Choosing moments to bound the energy of a hexagonal bipyramid in the Hubbard model

The eight sites have one orbital each, and the 18 bonds are 1–2–…–7, 1–6, 1–7, 1–8, 2–7, 2–8, 3–7, 3–8, 4–7, 4–8, 5–7, 5–8 and 6–8. The Hamiltonian is H = −t Σ hᵢⱼ + U Σ nᵢ↑nᵢ↓, where hᵢⱼ = Σσ (c†ᵢσ cⱼσ + h.c.) hops along a bond. Here t = 1 and U = 2, so energies are in units of t.

E₀ is the lowest energy of this finite lattice model with eight electrons. Which of 10 families of constraints raise a lower bound on it most cheaply?

Bounds are rounded outwards (lower ones down, upper ones up), and in the table of candidates, shares between 1.5% and 2% are rounded down. Unless stated otherwise, gaps and percentages come from the printed numbers.

The one-electron levels are −4.606, −1 (twice), 0, 1 (twice), 2 and 2.606, so eight free electrons close a shell below a gap of 1.000, at a total of −13.21. With the interaction, the best determinant found gives E₀ ≤ −9.05049, and a Lanczos vector of spin 0 over 4900 determinants gives E₀ ≤ −9.45593. Their difference, 0.40544, serves as the correlation energy.

A ground state makes the matrix ⟨A†B⟩ positive semidefinite for A, B in any list of operators, and has ⟨A†(Σnᵢ − 8)⟩ = 0, so the least ⟨H⟩ under these conditions is a lower bound. The first list has 1, cᵢσ, nᵢ, nᵢ↑nᵢ↓, cᵢ↑cᵢ↓, the spins Sᵢ and their adjoints. Averaging over spin rotations and the 24 permutations of the sites that preserve H leaves 35 unknown moments, and the bound is −12.54984. No state has the optimal moments found. They make site 1 empty, single and double with probabilities p₀ = 0.000, p₁ = 1.000 and p₂ = 0.000, for which Cauchy–Schwarz limits √(⟨h₁₂⟩² + ⟨h₁₆⟩² + ⟨h₁₇⟩² + ⟨h₁₈⟩²) to √(8p₁)(√p₀ + √p₂) = 0.00, yet they have √(1.032² + 1.032² + 0.530² + 0.530²) = 1.64.

At site 1 the equations of motion are
  [c₁↑, H] = −c₂↑ − c₆↑ − c₇↑ − c₈↑ + 2n₁↓c₁↑,
  [n₁↓c₁↑, H] = 2n₁↓c₁↑ − (n₁↓c₂↑ − S⁻₁c₂↓ + c†₂↓c₁↑c₁↓) − (n₁↓c₆↑ − S⁻₁c₆↓ + c†₆↓c₁↑c₁↓) − (n₁↓c₇↑ − S⁻₁c₇↓ + c†₇↓c₁↑c₁↓) − (n₁↓c₈↑ − S⁻₁c₈↓ + c†₈↓c₁↑c₁↓).
They suggest some of these 10 candidates, each taken together with adjoints, spin-rotated images and i ↔ j:
- Hubbard operators: nᵢ↓cᵢ↑ on the 8 sites
- hops: Σσ c†ᵢσ cⱼσ on the 18 bonds
- spin-flip hops: c†ᵢ↑cⱼ↓ on the 18 bonds
- spin-dressed electrons: Sᶻᵢcⱼ↑ + S⁻ᵢcⱼ↓ on the 18 bonds
- charge-dressed electrons: nᵢcⱼ↑ on the 18 bonds
- spin-dressed Hubbard operators: Sᶻᵢ(nⱼ↓ − ½)cⱼ↑ + S⁻ᵢ(nⱼ↑ − ½)cⱼ↓ on the 18 bonds
- distant spin dressings: Sᶻᵢcₖ↑ + S⁻ᵢcₖ↓ on the 10 pairs i, k two bonds apart
- two-site density matrices: ρ ⪰ 0 on the 18 bonds
- three-site density matrices: ρ ⪰ 0 on the 42 connected triples
- stationarity conditions: ⟨[H, A†B]⟩ = 0, true of any eigenstate, for A and B of the form cᵢ↑ or nᵢ↓cᵢ↑

Each round tries every candidate left. The table gives the share of the remaining gap that it closes, and in brackets the moments that it adds. Of those that close at least 2% and a third of the round's largest share, the best per added moment is kept. A row ends when its family is kept. We stop after six rounds. Figures for sets whose bounds aren't printed use unrounded values.

candidate | round 1 | round 2 | round 3 | round 4 | round 5 | round 6
Hubbard operators | 79% (11)
hops | 27% (43) | 0% (40) | 10% (39) | 0% (31) | 3% (31) | 2% (21)
spin-flip hops | 0% (36) | 0% (33) | 0.1% (28) | 0% (26) | 0% (26) | 0% (20)
spin-dressed electrons | 0% (58) | 66% (63) | 89% (82)
charge-dressed electrons | 40% (57) | 19% (62) | 36% (92) | 8% (101) | 15% (141)
spin-dressed Hubbard operators | 0% (66) | 10% (63) | 25% (99) | 27% (119)
distant spin dressings | 0% (32) | 54% (34)
two-site density matrices | 20% (5) | 0% (0) | 1% (0) | 0% (0) | 1.8% (0) | 0.3% (0)
three-site density matrices | 53% (221) | 36% (210) | 22% (202) | 1.5% (165) | 13% (128) | 8% (92)
stationarity conditions | 0% (8) | <0.1% (7) | 0.3% (7) | 0% (7) | 0% (7) | 0% (7)

round | added | moments | largest block | seconds for the kept set | E₀ ≥ | gap/correlation energy
1 | Hubbard operators | 46 | 6 | 0.06 | −10.10211 | 159%
2 | distant spin dressings | 80 | 12 | 0.1 | −9.75324 | 73%
3 | spin-dressed electrons | 162 | 19 | 0.2 | −9.48751 | 7.8%
4 | spin-dressed Hubbard operators | 281 | 26 | 0.5 | −9.47911 | 5.7%
5 | charge-dressed electrons | 422 | 33 | 1.3 | −9.47554 | 4.8%
6 | three-site density matrices | 514 | 33 | 1.5 | −9.47401 | 4.5%

The spin-dressed electrons work together with the Hubbard operators: they raise the bound by under 0.001 in round 1, but by 0.426 in round 2. Once the Hubbard operators are in, the gain from three-site density matrices falls from 1.638 to 0.230. Leaving one family out of the final set multiplies its gap by 27 (Hubbard operators), 5.4 (distant spin dressings), 6.0 (spin-dressed electrons), 1.59 (spin-dressed Hubbard operators), 1.11 (charge-dressed electrons) and 1.08 (three-site density matrices).

Here are some uncertified moments of the optima found, beside the symmetry-averaged trial state's. Spin correlations are left out where the energy needn't fix them yet.

moment | round 1 | round 2 | round 6 | trial state
⟨n₁⟩ | 0.974 | 0.953 | 0.896 | 0.894
⟨n₇⟩ | 1.079 | 1.141 | 1.313 | 1.318
⟨n₁↑n₁↓⟩ | 0.134 | 0.132 | 0.145 | 0.148
⟨n₇↑n₇↓⟩ | 0.159 | 0.247 | 0.384 | 0.389
⟨h₁₂⟩ | 0.972 | 0.991 | 1.071 | 1.077
⟨h₁₇⟩ | 0.543 | 0.531 | 0.527 | 0.527
⟨S₁·S₂⟩ | – | – | −0.167 | −0.163
⟨S₁·S₇⟩ | – | – | −0.028 | −0.028

With the multipliers checked in interval arithmetic, the families kept give −9.47401 ≤ E₀ ≤ −9.45593. For other values of U, here is the bracket with the first list and Hubbard operators, and the share of it that one more family closes.

U | −8 | −2 | 1 | 4 | 8 | 16
E₀ ≤ | −36.507 | −17.802 | −11.227 | −6.598 | −3.599 | −2.030
E₀ ≥ | −38.004 | −18.179 | −11.375 | −8.253 | −6.003 | −3.820
hops | 0% | 0% | 0% | 0% | 0% | 0%
spin-flip hops | 0% | 0% | 0% | 0% | 0% | 0%
spin-dressed electrons | 12% | 30% | 68% | 51% | 53% | 73%
charge-dressed electrons | 45% | 36% | 36% | 12% | 11% | 14%
spin-dressed Hubbard operators | 11% | 14% | 10% | 13% | 21% | 50%
distant spin dressings | 10% | 33% | 58% | 30% | 22% | 17%
two-site density matrices | 0% | 0% | 0% | 0% | 0% | 0.3%
three-site density matrices | 40% | 42% | 32% | 30% | 31% | 42%
stationarity conditions | 0% | 0% | 0.3% | 0% | 0% | 0%